Which cubic operators a lower bound can do without

Example 1: acrylonitrile with the three bonds at C1 each 40° out of plane, in STO-3G

Acrylonitrile (C₃H₃N, SMILES C=CC#N, with its heavy atoms numbered from the left), with the three bonds at C1 each 40° out of plane. Its nuclei are fixed at these points, in Å:
C1 0.869 −0.185 1.414
C2 0.119 0.515 0.571
C3 −0.282 0.013 −0.685
N −0.612 −0.386 −1.708
H5 0.154 −0.968 1.22
H6 0.122 0.1 2.135
H7 −0.23 1.515 0.799
We keep 20 electrons in 19 localized RHF/STO-3G orbitals, and freeze 8 core electrons. Filled in Hartree–Fock: 1 = σ(C1–C2), 2 = σ′(C1–C2), 3 = σ(C1–H5), 4 = σ(C1–H6), 5 = σ(C2–C3), 6 = σ(C2–H7), 7 = σ(C3–N), 8 = π(C3–N), 9 = π′(C3–N), 10 = sp(N). Empty: 11 = σ*(C1–C2), 12 = π*(C1–C2), 13 = σ*(C1–H5), 14 = σ*(C1–H6), 15 = σ*(C2–C3), 16 = σ*(C2–H7), 17 = σ*(C3–N), 18 = π*(C3–N), 19 = π*′(C3–N).

H is the Hamiltonian in these orbitals, defined by its integrals rounded to doubles, and E₀ is its lowest singlet energy, in this finite basis and not the continuum. Energies are in millihartree, measured from the Hartree–Fock energy, rounded to −167.42315 hartree. Hartree–Fock means the solution that our iterations reach, which need not be the lowest. Bounds are proved, rounding errors included, and other numbers are only computed. The bounds are rounded outwards, and the windows between them come from the printed numbers. A solve can stop short of its optimum, usually by under 0.1 millihartree, so two solves of the same program can differ slightly.

A lower bound L comes from a semidefinite program that writes H − L as a sum of squares, plus terms that vanish at this electron number and spin. The P, Q and G conditions supply the squares O†O in which O is a sum of terms a_p a_q (P), of terms a†_p a†_q (Q), or of terms a†_p a_q and a constant (G). The T2′ condition supplies (C + u)†(C + u) + (C + v)(C + v)†, whose three-body parts cancel. Here C is a sum of cubic terms a†_p a_q a_r, and u and v are sums of single annihilators. We use the doublet part of T2′, in which C has spin ½ and is a sum of terms E_pq a_r, where E_pq = a†_p↑ a_q↑ + a†_p↓ a_q↓. The dual program minimizes the energy over one- and two-electron density matrices that give the vanishing terms a zero mean and no allowed square a negative one. No real state need have these relaxed density matrices. A square's mean is a quadratic form in its coefficients, so each condition says that this form's matrix has no negative eigenvalue. To write it, we normal-order the terms with respect to Hartree–Fock, and count distinct products of spin-orbital operators as orthonormal.

An upper bound comes from a trial state, for which we try two or more choices of orbitals and starting point, suggested by a rough solve with T2′, and keep the most promising. Apart from the bound, we compute the state's second-order perturbation correction, from a random sample of its terms if there are too many to sum.

A selected-CI trial state of about 1 million determinants in localized orbitals gives E₀ ≤ −325.1, and second-order perturbation theory would lower its energy by 0.97. P, Q and G give E₀ ≥ −422.4, so the window between the bounds is 97.3 wide.

The whole T2′ matrix has rows for 19³ = 6859 index triples pqr. It gives E₀ ≥ −330.2, a window of 5.1. We now shrink it. Each round tries removing each of several sets of triples, solves again, and keeps the removal that loses least per triple. We stop after 11 rounds, or sooner if we have lost 40% of the whole matrix's gain or have fewer than four candidates.

We sort the orbitals into classes: c = 2, 8, 9, 12, 18, 19 (most correlated, with an occupation in the trial state more than 0.06 from Hartree–Fock's); f = 1, 3–7, 10 (other filled); e = 11, 13–17 (other empty). A pattern such as e†ce stands for the terms a†_p a_q a_r with p in e, one of q and r in c and the other in e.

Two measures of a set come from the present certificate, before any new solve. Its weight is its share of the squared coefficients of all the cubic terms. Its deletion cost is the mean that the squares would have at the relaxed density matrices, where they now vanish, if we just deleted those terms.

We consider the patterns with a class for every index. A round's candidates are those that hold between 5% and 60% of the remaining triples, counting as one any that would remove the same triples. We measure them all, or a random 50 if there are more. If there are more than eight, we try the five with the lowest ratio of deletion cost to (triples removed)^1.5, and three others at random.

Round 1, with 6859 triples. We try 8 of the 10 candidates.
set | triples | weight | deletion cost
c†ce | 432 | 6.4% | 18.6
c†fe | 504 | 2.4% | 0.93
f†cf | 588 | 16% | 7.8
f†ce | 504 | 0.9% | 12.4
f†fe | 588 | 9.8% | 5.7
e†cf | 504 | 0.9% | 11.1
e†ce | 432 | 10% | 6.2
e†fe | 504 | 12% | 7.2
Losses (here and below, from the unrounded bounds), smallest first: c†fe 0.55, f†fe 1.1, e†ce 1.3, e†fe 1.4, f†cf 2.3, f†ce 2.9, e†cf 3.9, c†ce 4.1.
We remove c†fe, which leaves E₀ ≥ −330.8, a window of 5.7.

Round 2, with 6355 triples. We try 8 of the 9 candidates.
set | triples | weight | deletion cost
c†cf | 504 | 10% | 29.4
f†cf | 588 | 17% | 9.5
f†ce | 504 | 0.9% | 13.3
f†ff | 343 | 9.2% | 5.4
f†fe | 588 | 9.6% | 6.4
e†cf | 504 | 0.9% | 11.9
e†ce | 432 | 12% | 8.1
e†fe | 504 | 12% | 8.4
Losses, smallest first: f†ff 0.96, f†fe 1.1, e†fe 1.5, e†ce 1.9, f†cf 3.1, f†ce 3.4, e†cf 4.3, c†cf 7.8.
We remove f†fe, which leaves E₀ ≥ −331.9, a window of 6.8.

Round 3, with 5767 triples. We try 8 of the 10 candidates.
set | triples | weight | deletion cost
c†cf | 504 | 10% | 30.3
c†ce | 432 | 2.1% | 13.4
f†cf | 588 | 17% | 10.8
f†ce | 504 | 0.6% | 11.1
f†ff | 343 | 15% | 9.1
e†cf | 504 | 1.0% | 12.0
e†ce | 432 | 13% | 9.6
e†fe | 504 | 24% | 18.3
Losses, smallest first: e†ce 2.4, f†ff 3.5, f†ce 3.6, f†cf 4.4, e†fe 4.5, c†ce 4.7, e†cf 5.3, c†cf 11.8.
We remove e†ce, which leaves E₀ ≥ −334.3, a window of 9.2.

Round 4, with 5335 triples. We try 8 of the 9 candidates.
set | triples | weight | deletion cost
c†cf | 504 | 17% | 32.8
c†ce | 432 | 3.0% | 13.5
c†ff | 294 | 0.8% | 8.4
f†cf | 588 | 9.7% | 3.6
f†ce | 504 | 0.6% | 9.5
f†ff | 343 | 21% | 12.6
e†cf | 504 | 1.1% | 11.4
e†fe | 504 | 33% | 23.5
Losses, smallest first: f†cf 3.3, f†ff 3.6, f†ce 3.7, c†ff 4.6, e†fe 5.1, e†cf 5.6, c†ce 6.7, c†cf 13.6.
We remove f†cf, which leaves E₀ ≥ −337.6, a window of 12.5.

Round 5, with 4747 triples. We try 8 of the 10 candidates.
set | triples | weight | deletion cost
c†cf | 504 | 24% | 31.8
c†ce | 432 | 3.9% | 14.8
c†ff | 294 | 0.9% | 8.3
f†cc | 252 | 2.1% | 5.9
f†ce | 504 | 0.5% | 9.2
f†ff | 343 | 23% | 13.0
e†cf | 504 | 1.0% | 10.4
e†fe | 504 | 32% | 20.2
Losses, smallest first: f†ff 3.5, f†cc 3.7, f†ce 4.0, e†fe 4.6, c†ff 5.2, e†cf 6.1, c†ce 8.0, c†cf 17.1.
We remove f†ce, which leaves E₀ ≥ −341.6, a window of 16.5.

Round 6, with 4243 triples. We try 8 of the 13 candidates.
set | triples | weight | deletion cost
c†cf | 504 | 22% | 36.4
c†ce | 432 | 4.0% | 10.7
c†ee | 216 | 0.1% | 0.69
f†cc | 252 | 2.7% | 3.3
f†ee | 252 | 0.3% | 8.1
e†cc | 216 | 2.3% | 3.9
e†ff | 294 | 1.6% | 49.1
e†ee | 216 | 1.1% | 0.15
Losses, smallest first: c†ee 0.91, e†ee 0.97, f†ee 2.7, f†cc 3.1, e†cc 4.4, c†ce 7.3, e†ff 15.5, c†cf 21.0.
We remove c†ee, which leaves E₀ ≥ −342.5, a window of 17.4.

Round 7, with 4027 triples. We try 8 of the 12 candidates.
set | triples | weight | deletion cost
c†cf | 504 | 22% | 36.6
c†ce | 432 | 4.0% | 10.5
c†ff | 294 | 1.3% | 11.6
f†cc | 252 | 2.9% | 3.5
f†ee | 252 | 0.2% | 7.3
e†cc | 216 | 2.4% | 4.5
e†cf | 504 | 1.4% | 15.4
e†ee | 216 | 1.2% | 0.44
Losses, smallest first: e†ee 1.2, f†ee 2.5, f†cc 3.2, e†cc 4.9, c†ce 7.2, c†ff 10.0, e†cf 13.4, c†cf 22.0.
We remove e†ee, which leaves E₀ ≥ −343.7, a window of 18.6.

Round 8, with 3811 triples. We try 8 of the 11 candidates.
set | triples | weight | deletion cost
c†cc | 216 | 8.8% | 56.4
c†ce | 432 | 4.2% | 10.9
c†ff | 294 | 1.4% | 11.9
f†cc | 252 | 2.9% | 3.6
e†cc | 216 | 2.3% | 4.6
e†cf | 504 | 1.5% | 15.4
e†ff | 294 | 1.7% | 49.9
e†fe | 504 | 33% | 21.9
Losses, smallest first: f†cc 3.3, e†fe 7.1, e†cc 7.4, c†ce 7.7, c†ff 11.1, c†cc 12.1, e†cf 15.8, e†ff 22.6.
We remove f†cc, which leaves E₀ ≥ −347.0, a window of 21.9.

Round 9, with 3559 triples. We try 8 of the 10 candidates.
set | triples | weight | deletion cost
c†cf | 504 | 22% | 35.5
c†ce | 432 | 4.4% | 10.7
f†ff | 343 | 25% | 12.7
f†ee | 252 | 0.3% | 8.0
e†cc | 216 | 1.9% | 4.9
e†cf | 504 | 1.6% | 15.3
e†ff | 294 | 1.8% | 50.0
e†fe | 504 | 33% | 18.8
Losses, smallest first: f†ee 3.0, f†ff 6.2, e†fe 6.7, c†ce 8.1, e†cc 9.1, e†cf 16.8, e†ff 23.5, c†cf 24.0.
We remove f†ee, which leaves E₀ ≥ −349.9, a window of 24.8.

Round 10, with 3307 triples. We try 8 of the 9 candidates.
set | triples | weight | deletion cost
c†cc | 216 | 8.1% | 57.9
c†ce | 432 | 5.0% | 9.1
c†ff | 294 | 1.6% | 13.4
f†ff | 343 | 24% | 11.8
e†cc | 216 | 1.9% | 4.6
e†cf | 504 | 1.5% | 14.8
e†ff | 294 | 1.9% | 51.8
e†fe | 504 | 35% | 21.1
Losses, smallest first: f†ff 7.1, c†ce 7.8, e†fe 8.7, e†cc 9.7, c†ff 13.8, c†cc 15.3, e†cf 18.9, e†ff 29.4.
We remove e†fe, which leaves E₀ ≥ −358.6, a window of 33.5.

Round 11, with 2803 triples.
set | triples | weight | deletion cost
c†cc | 216 | 14% | 55.1
c†cf | 504 | 25% | 31.6
c†ce | 432 | 11% | 10.7
c†ff | 294 | 2.7% | 12.6
f†ff | 343 | 39% | 8.7
e†cc | 216 | 2.8% | 4.3
e†cf | 504 | 2.3% | 13.6
e†ff | 294 | 3.8% | 52.9
Losses, smallest first: f†ff 7.3, c†ce 8.3, e†cc 9.5, c†ff 14.6, c†cc 15.3, e†cf 19.6, c†cf 27.1, e†ff 35.1.
We remove c†ce, which leaves E₀ ≥ −366.9, a window of 41.8.

Of the 92.2 that the whole matrix gains over P, Q and G, 84% of the triples keep 98%, 69% of the triples keep 92% and 35% of the triples keep 60%.

Example 2: fulminic acid with its N–C–H angle at 180°, in 6-31G

The definitions and methods carry over from above, with every symbol now referring to this example.

Fulminic acid (CHNO, SMILES C#[N+][O-]), with its N–C–H angle set to 180°. Its nuclei are fixed at these points, in Å:
C 0.888 −0.757 0
N 0.011 −0.009 0
O −0.886 0.755 0
H 1.682 −1.433 0
We keep 16 electrons in 26 localized RHF/6-31G orbitals, and freeze 6 core electrons. Filled in Hartree–Fock: 1 = σ(C–N), 2 = π(C–N), 3 = πz(C–N), 4 = σ(C–H), 5 = σ(N–O), 6 = s(O), 7 = p(O), 8 = pz(O). Empty: 9 = σ*(C–N), 10 = π*(C–N–O), 11 = πz*(C–N–O), 12 = σ*(C–H), 13 = σ*(N–O). Outer (empty, and beyond the valence shells): 14–17 = s, px, py, pz on C; 18–21 = s, px, py, pz on N; 22–25 = s, px, py, pz on O; 26 = s on H.

Energies are in millihartree, measured from the Hartree–Fock energy, rounded to −167.53629 hartree.

A selected-CI trial state of about 1 million determinants in localized orbitals gives E₀ ≤ −358.1, and second-order perturbation theory would lower its energy by 3.4. P, Q and G give E₀ ≥ −452.6, so the window between the bounds is 94.5 wide.

The whole T2′ matrix has rows for 26³ = 17576 index triples pqr. It gives E₀ ≥ −365.1, a window of 7.0. We now shrink it.

We sort the orbitals into classes: n = 6–8 (filled, on one atom); f = 1–5 (other filled); e = 9–13 (empty valence); o = 14–26 (outer). A pattern such as o†no stands for the terms a†_p a_q a_r with p in o, one of q and r in n and the other in o, and ∗ is any orbital.

We consider the patterns with at most one ∗.

Round 1, with 17576 triples. We try 8 of the 20 candidates.
set | triples | weight | deletion cost
n†o∗ | 1521 | 1.7% | 20.4
f†e∗ | 1175 | 6.9% | 92.2
o†fo | 1690 | 11% | 2.4
o†eo | 1690 | 16% | 2.9
o†e∗ | 3055 | 22% | 8.7
o†oo | 2197 | 5.2% | 0.81
o†o∗ | 6591 | 45% | 12.0
∗†oo | 4394 | 5.8% | 13.7
Losses (here and below, from the unrounded bounds), smallest first: o†oo 0.28, o†fo 1.1, o†eo 1.3, ∗†oo 2.1, n†o∗ 2.9, o†e∗ 6.2, o†o∗ 6.5, f†e∗ 9.1.
We remove o†oo, which leaves E₀ ≥ −365.4, a window of 7.3.

Round 2, with 15379 triples. We try 8 of the 23 candidates.
set | triples | weight | deletion cost
f†f∗ | 1175 | 11% | 16.0
e†oo | 845 | 0.3% | 1.1
o†n∗ | 1911 | 18% | 46.3
o†fo | 1690 | 13% | 3.3
o†eo | 1690 | 16% | 3.4
o†o∗ | 4394 | 45% | 12.8
∗†fo | 3380 | 18% | 10.0
∗†eo | 3380 | 18% | 31.4
Losses, smallest first: e†oo 0.35, o†eo 1.3, o†fo 1.6, ∗†fo 3.3, ∗†eo 5.9, o†o∗ 6.2, f†f∗ 6.3, o†n∗ 9.0.
We remove e†oo, which leaves E₀ ≥ −365.7, a window of 7.6.

Round 3, with 14534 triples. We try 8 of the 24 candidates.
set | triples | weight | deletion cost
e†f∗ | 1175 | 10% | 79.6
e†e∗ | 1175 | 13% | 18.8
o†no | 1014 | 17% | 6.8
o†fo | 1690 | 13% | 2.7
o†eo | 1690 | 15% | 2.6
o†e∗ | 3055 | 22% | 8.9
o†o∗ | 4394 | 45% | 12.7
∗†fo | 3380 | 18% | 7.8
Losses, smallest first: o†eo 1.2, o†fo 1.7, o†no 1.8, ∗†fo 3.5, o†o∗ 6.4, o†e∗ 7.6, e†e∗ 8.6, e†f∗ 11.4.
We remove o†eo, which leaves E₀ ≥ −367.0, a window of 8.9.

Round 4, with 12844 triples. We try 8 of the 32 candidates.
set | triples | weight | deletion cost
n†f∗ | 705 | 3.6% | 5.1
f†fo | 650 | 0.5% | 0.60
f†o∗ | 2535 | 0.9% | 10.3
e†o∗ | 1690 | 7.5% | 5.7
o†no | 1014 | 23% | 9.0
o†fo | 1690 | 20% | 4.0
∗†ff | 650 | 6.6% | 88.3
∗†fo | 3380 | 25% | 8.7
Losses, smallest first: f†fo 0.33, n†f∗ 1.2, o†fo 2.2, e†o∗ 2.4, o†no 2.6, f†o∗ 3.7, ∗†fo 5.3, ∗†ff 8.6.
We remove f†fo, which leaves E₀ ≥ −367.3, a window of 9.2.

Round 5, with 12194 triples. We try 8 of the 30 candidates.
set | triples | weight | deletion cost
n†f∗ | 705 | 3.6% | 4.9
f†e∗ | 1175 | 4.4% | 50.1
e†eo | 650 | 0.8% | 0.56
e†o∗ | 1690 | 7.1% | 4.9
o†fo | 1690 | 21% | 4.1
∗†ne | 780 | 6.9% | 12.2
∗†fo | 2730 | 25% | 8.2
∗†oo | 1352 | 0.1% | 4.1
Losses, smallest first: e†eo 0.86, n†f∗ 1.2, ∗†oo 1.4, e†o∗ 2.4, o†fo 3.3, ∗†fo 4.9, ∗†ne 6.5, f†e∗ 9.4.
We remove ∗†oo, which leaves E₀ ≥ −368.7, a window of 10.6.

Round 6, with 10842 triples. We try 8 of the 28 candidates.
set | triples | weight | deletion cost
n†f∗ | 705 | 3.4% | 5.8
n†o∗ | 1014 | 0.7% | 4.7
e†eo | 650 | 0.6% | 1.0
e†o∗ | 1690 | 7.8% | 6.0
o†fo | 1690 | 27% | 7.3
o†e∗ | 1365 | 5.8% | 6.3
o†o∗ | 2704 | 49% | 18.2
∗†fo | 2730 | 32% | 13.0
Losses, smallest first: e†eo 0.76, n†f∗ 1.4, n†o∗ 2.3, e†o∗ 2.8, o†fo 5.6, o†e∗ 7.9, ∗†fo 8.6, o†o∗ 11.8.
We remove e†eo, which leaves E₀ ≥ −369.5, a window of 11.4.

Round 7, with 10192 triples. We try 8 of the 28 candidates.
set | triples | weight | deletion cost
n†f∗ | 705 | 3.6% | 5.7
n†o∗ | 1014 | 0.7% | 3.7
f†o∗ | 1040 | 0.2% | 3.7
o†no | 1014 | 22% | 9.8
o†fo | 1690 | 27% | 6.8
o†e∗ | 1365 | 6.1% | 5.9
∗†fo | 2730 | 32% | 12.4
∗†ee | 650 | 4.4% | 37.5
Losses, smallest first: n†f∗ 1.5, f†o∗ 2.2, n†o∗ 2.2, o†no 4.4, o†fo 5.8, o†e∗ 8.3, ∗†ee 8.6, ∗†fo 8.8.
We remove f†o∗, which leaves E₀ ≥ −371.7, a window of 13.6.

Round 8, with 9152 triples. We try 8 of the 24 candidates.
set | triples | weight | deletion cost
n†o∗ | 1014 | 0.7% | 3.9
e†fo | 650 | 6.7% | 4.0
o†fo | 1690 | 25% | 7.3
o†e∗ | 1365 | 6.4% | 7.1
o†o∗ | 2704 | 46% | 17.5
∗†ne | 780 | 6.2% | 13.6
∗†ff | 650 | 6.3% | 96.8
∗†fo | 2730 | 32% | 12.8
Losses, smallest first: n†o∗ 2.5, e†fo 2.6, o†fo 5.9, ∗†ne 8.1, o†e∗ 9.0, ∗†fo 10.8, o†o∗ 12.3, ∗†ff 16.3.
We remove n†o∗, which leaves E₀ ≥ −374.2, a window of 16.1.

Round 9, with 8138 triples. We try 8 of the 21 candidates.
set | triples | weight | deletion cost
f†f∗ | 525 | 10% | 16.9
f†e∗ | 525 | 3.8% | 23.2
e†o∗ | 1040 | 9.9% | 6.0
o†fo | 1690 | 24% | 7.0
o†e∗ | 1365 | 6.4% | 7.7
o†o∗ | 2704 | 47% | 17.7
∗†fo | 2340 | 31% | 12.7
∗†ee | 650 | 3.5% | 25.5
Losses, smallest first: e†o∗ 5.2, o†fo 6.1, f†f∗ 7.3, f†e∗ 7.8, ∗†ee 8.4, o†e∗ 9.8, ∗†fo 11.1, o†o∗ 12.9.
We remove o†fo, which leaves E₀ ≥ −380.4, a window of 22.3.

Round 10, with 6448 triples. We try 8 of the 24 candidates.
set | triples | weight | deletion cost
f†f∗ | 525 | 16% | 23.0
e†no | 390 | 4.4% | 2.1
e†o∗ | 1040 | 15% | 8.1
o†nf | 390 | 0.2% | 9.4
o†fe | 650 | 2.8% | 3.3
o†ee | 325 | 2.2% | 1.2
o†e∗ | 1365 | 6.7% | 7.0
∗†ff | 650 | 7.1% | 89.1
Losses, smallest first: o†ee 1.3, e†no 1.8, o†fe 6.1, e†o∗ 8.3, f†f∗ 9.8, o†e∗ 10.3, o†nf 11.1, ∗†ff 23.0.
We remove o†ee, which leaves E₀ ≥ −381.6, a window of 23.5.

Round 11, with 6123 triples. We try 8 of the 25 candidates.
set | triples | weight | deletion cost
f†e∗ | 525 | 4.5% | 18.8
e†no | 390 | 4.6% | 2.2
e†n∗ | 735 | 11% | 58.3
e†o∗ | 1040 | 15% | 8.2
o†fe | 650 | 2.8% | 3.0
o†e∗ | 1040 | 4.5% | 5.5
∗†no | 1404 | 39% | 15.1
∗†ff | 650 | 7.2% | 81.9
Losses, smallest first: e†no 1.9, o†fe 5.6, f†e∗ 7.0, ∗†no 8.6, e†o∗ 8.7, o†e∗ 9.1, e†n∗ 17.7, ∗†ff 23.6.
We remove e†no, which leaves E₀ ≥ −383.6, a window of 25.5.

Of the 87.5 that the whole matrix gains over P, Q and G, 69% of the triples keep 97%, 46% of the triples keep 90% and 33% of the triples keep 79%.

Example 3: cyclopropylamine with its C4–H11 bond stretched to 1.30 Å, in the valence orbitals of 6-31G

The definitions and methods carry over from above, with every symbol now referring to this example.

Cyclopropylamine (C₃H₇N, SMILES NC1CC1, with its heavy atoms numbered from the left), with its C4–H11 bond stretched from 1.08 to 1.30 Å. Its nuclei are fixed at these points, in Å:
N −0.097 −0.113 −1.519
C2 0.492 0.003 −0.219
C3 −0.094 −0.742 0.935
C4 −0.163 0.76 0.909
H5 −1.103 −0.22 −1.446
H6 0.093 0.714 −2.076
H7 1.573 0.056 −0.286
H8 0.573 −1.217 1.637
H9 −1.008 −1.292 0.769
H10 0.457 1.317 1.594
H11 −1.322 1.307 0.69
We keep 24 electrons in 23 localized RHF/6-31G valence orbitals, freeze 8 core electrons and leave out everything beyond the span of the intrinsic atomic orbitals (built on a minimal ANO-RCC basis). Filled in Hartree–Fock: 1 = sp(N), 2 = σ(N–C2), 3 = σ(N–H5), 4 = σ(N–H6), 5 = σ(C2–C3), 6 = σ(C2–C4), 7 = σ(C2–H7), 8 = σ(C3–C4), 9 = σ(C3–H8), 10 = σ(C3–H9), 11 = σ(C4–H10), 12 = σ(C4–H11). Empty: 13 = σ*(N–C2), 14 = σ*(N–H5), 15 = σ*(N–H6), 16 = σ*(C2–C3), 17 = σ*(C2–C4), 18 = σ*(C2–H7), 19 = σ*(C3–C4), 20 = σ*(C3–H8), 21 = σ*(C3–H9), 22 = σ*(C4–H10), 23 = σ*(C4–H11).

Energies are in millihartree, measured from the Hartree–Fock energy, rounded to −171.97707 hartree.

A selected-CI trial state of about 1 million determinants in localized orbitals gives E₀ ≤ −266.1, and second-order perturbation theory would lower its energy by 1.1. P, Q and G give E₀ ≥ −368.7, so the window between the bounds is 102.6 wide.

The whole T2′ matrix has rows for 23³ = 12167 index triples pqr. It gives E₀ ≥ −269.6, a window of 3.5. We now shrink it.

We sort the orbitals into classes: b = 3, 4, 7, 9–12 (filled bonds to H); B = 14, 15, 18, 20–23 (empty antibonds to H); f = 1, 2, 5, 6, 8 (other filled); e = 13, 16, 17, 19 (other empty). A pattern such as e†be stands for the terms a†_p a_q a_r with p in e, one of q and r in b and the other in e, and ∗ is any orbital.

We consider the patterns with at most one ∗.

Round 1, with 12167 triples. We try 8 of the 26 candidates.
set | triples | weight | deletion cost
b†f∗ | 1435 | 11% | 7.4
B†e∗ | 1176 | 9.2% | 6.7
f†b∗ | 1365 | 4.6% | 2.3
f†f∗ | 1025 | 16% | 8.6
f†e∗ | 840 | 8.2% | 43.3
e†B∗ | 1092 | 3.1% | 2.0
∗†bB | 2254 | 21% | 12.5
∗†Bf | 1610 | 12% | 8.7
Losses (here and below, from the unrounded bounds), smallest first: e†B∗ 0.73, f†b∗ 0.83, b†f∗ 1.0, B†e∗ 1.0, ∗†Bf 2.0, f†f∗ 3.6, ∗†bB 3.8, f†e∗ 5.2.
We remove f†b∗, which leaves E₀ ≥ −270.4, a window of 4.3.

Round 2, with 10802 triples. We try 8 of the 26 candidates.
set | triples | weight | deletion cost
b†f∗ | 1435 | 11% | 7.4
B†e∗ | 1176 | 12% | 8.2
f†B∗ | 875 | 3.2% | 13.0
e†B∗ | 1092 | 3.9% | 1.9
∗†bb | 882 | 5.1% | 41.2
∗†bB | 1764 | 21% | 13.3
∗†Bf | 1610 | 13% | 8.8
∗†ff | 575 | 5.4% | 26.3
Losses, smallest first: e†B∗ 0.98, B†e∗ 1.6, ∗†bb 2.6, b†f∗ 2.7, ∗†ff 2.8, ∗†Bf 3.3, ∗†bB 4.1, f†B∗ 4.6.
We remove e†B∗, which leaves E₀ ≥ −271.4, a window of 5.3.

Round 3, with 9710 triples. We try 8 of the 28 candidates.
set | triples | weight | deletion cost
b†Bf | 490 | 1.2% | 1.4
b†f∗ | 1435 | 13% | 9.5
B†Bf | 490 | 9.6% | 8.0
B†e∗ | 1176 | 12% | 9.7
f†B∗ | 875 | 1.5% | 12.9
f†e∗ | 560 | 6.7% | 43.0
∗†Bf | 1330 | 12% | 9.2
∗†fe | 920 | 11% | 7.4
Losses, smallest first: B†Bf 0.74, b†Bf 0.79, ∗†Bf 2.9, b†f∗ 3.2, B†e∗ 3.4, ∗†fe 6.1, f†B∗ 6.4, f†e∗ 7.9.
We remove B†Bf, which leaves E₀ ≥ −272.1, a window of 6.0.

Round 4, with 9220 triples. We try 8 of the 27 candidates.
set | triples | weight | deletion cost
b†bf | 490 | 0.7% | 0.34
b†Bf | 490 | 1.2% | 1.1
b†B∗ | 1911 | 14% | 68.7
b†f∗ | 1435 | 4.1% | 2.3
f†B∗ | 875 | 1.8% | 14.0
∗†bB | 1372 | 19% | 14.7
∗†Bf | 840 | 2.6% | 1.5
∗†Be | 1064 | 19% | 37.6
Losses, smallest first: b†bf 0.43, b†Bf 0.83, ∗†Bf 2.2, b†f∗ 2.9, ∗†bB 4.3, f†B∗ 7.8, b†B∗ 8.6, ∗†Be 9.8.
We remove b†bf, which leaves E₀ ≥ −272.6, a window of 6.5.

Round 5, with 8730 triples. We try 8 of the 27 candidates.
set | triples | weight | deletion cost
b†Bf | 490 | 1.3% | 1.1
b†f∗ | 945 | 3.6% | 2.1
B†f∗ | 945 | 0.9% | 9.6
f†f∗ | 675 | 14% | 8.6
f†e∗ | 560 | 13% | 52.1
∗†bB | 1372 | 20% | 15.6
∗†be | 1008 | 20% | 16.3
∗†Bf | 840 | 2.8% | 1.6
Losses, smallest first: b†Bf 0.86, b†f∗ 2.5, ∗†Bf 2.5, B†f∗ 3.8, f†f∗ 3.9, ∗†be 4.0, ∗†bB 4.9, f†e∗ 9.5.
We remove b†Bf, which leaves E₀ ≥ −273.4, a window of 7.3.

Round 6, with 8240 triples. We try 8 of the 25 candidates.
set | triples | weight | deletion cost
b†f∗ | 455 | 2.4% | 0.91
B†bB | 686 | 9.3% | 7.2
B†b∗ | 1911 | 11% | 47.4
B†f∗ | 945 | 1.0% | 9.6
e†f∗ | 540 | 2.4% | 28.9
∗†bB | 1372 | 21% | 16.2
∗†be | 1008 | 19% | 15.8
∗†fe | 920 | 15% | 9.5
Losses, smallest first: B†bB 1.5, b†f∗ 1.6, ∗†be 3.8, B†f∗ 4.8, e†f∗ 5.6, ∗†bB 5.6, ∗†fe 6.7, B†b∗ 8.3.
We remove B†bB, which leaves E₀ ≥ −274.9, a window of 8.8.

Round 7, with 7554 triples. We try 8 of the 27 candidates.
set | triples | weight | deletion cost
b†bB | 686 | 21% | 20.3
b†f∗ | 455 | 2.9% | 0.96
B†be | 392 | 0.6% | 0.55
B†b∗ | 1225 | 1.3% | 29.8
B†f∗ | 945 | 0.9% | 10.2
f†f∗ | 675 | 12% | 8.5
∗†bb | 882 | 0.8% | 22.7
∗†fe | 920 | 14% | 10.1
Losses, smallest first: B†be 0.85, b†f∗ 1.7, b†bB 4.1, ∗†bb 4.5, f†f∗ 4.7, B†f∗ 5.9, B†b∗ 6.8, ∗†fe 7.0.
We remove B†be, which leaves E₀ ≥ −275.7, a window of 9.6.

Round 8, with 7162 triples. We try 8 of the 27 candidates.
set | triples | weight | deletion cost
b†f∗ | 455 | 3.0% | 1.3
b†e∗ | 1176 | 22% | 32.3
B†B∗ | 735 | 32% | 29.5
B†f∗ | 945 | 0.9% | 10.5
f†B∗ | 875 | 1.7% | 14.5
f†f∗ | 675 | 12% | 8.6
f†e∗ | 560 | 10% | 47.9
∗†fe | 920 | 14% | 10.2
Losses, smallest first: b†f∗ 1.7, B†B∗ 4.6, f†f∗ 4.9, B†f∗ 5.8, ∗†fe 7.2, b†e∗ 9.2, f†B∗ 11.8, f†e∗ 12.9.
We remove b†f∗, which leaves E₀ ≥ −277.5, a window of 11.4.

Round 9, with 6707 triples. We try 8 of the 31 candidates.
set | triples | weight | deletion cost
b†bb | 343 | 0.5% | 0.60
b†Be | 392 | 0.2% | 10.2
b†e∗ | 896 | 18% | 29.4
B†f∗ | 945 | 1.0% | 10.5
f†Bf | 350 | 1.5% | 0.85
f†B∗ | 875 | 1.8% | 14.5
f†f∗ | 675 | 13% | 9.0
∗†ee | 368 | 5.1% | 35.2
Losses, smallest first: b†bb 0.45, f†Bf 1.7, f†f∗ 5.0, B†f∗ 5.8, b†Be 6.4, ∗†ee 6.9, b†e∗ 8.3, f†B∗ 12.3.
We remove b†bb, which leaves E₀ ≥ −277.9, a window of 11.8.

Round 10, with 6364 triples. We try 8 of the 30 candidates.
set | triples | weight | deletion cost
b†B∗ | 1421 | 27% | 85.1
B†b∗ | 833 | 0.7% | 29.3
B†B∗ | 735 | 32% | 25.7
B†f∗ | 945 | 1.0% | 10.2
f†Bf | 350 | 1.5% | 0.46
f†B∗ | 875 | 1.9% | 13.9
f†f∗ | 675 | 13% | 8.5
∗†fe | 640 | 13% | 9.3
Losses, smallest first: f†Bf 1.7, B†B∗ 4.6, f†f∗ 5.0, ∗†fe 5.8, B†f∗ 6.0, B†b∗ 6.7, f†B∗ 12.4, b†B∗ 17.8.
We remove f†Bf, which leaves E₀ ≥ −279.6, a window of 13.5.

Round 11, with 6014 triples. We try 8 of the 29 candidates.
set | triples | weight | deletion cost
b†b∗ | 1078 | 42% | 37.9
b†B∗ | 1421 | 27% | 83.2
B†bf | 490 | 0.2% | 8.3
B†f∗ | 945 | 1.1% | 10.8
f†B∗ | 525 | 0.3% | 13.0
e†b∗ | 700 | 1.2% | 11.0
e†e∗ | 448 | 6.6% | 5.8
∗†fe | 640 | 14% | 9.7
Losses, smallest first: B†bf 4.5, e†e∗ 4.8, ∗†fe 5.7, B†f∗ 6.5, b†b∗ 6.7, e†b∗ 7.4, f†B∗ 10.7, b†B∗ 17.7.
We remove b†b∗, which leaves E₀ ≥ −286.3, a window of 20.2.

Of the 99.1 that the whole matrix gains over P, Q and G, 76% of the triples keep 97%, 49% of the triples keep 90% and 41% of the triples keep 83%.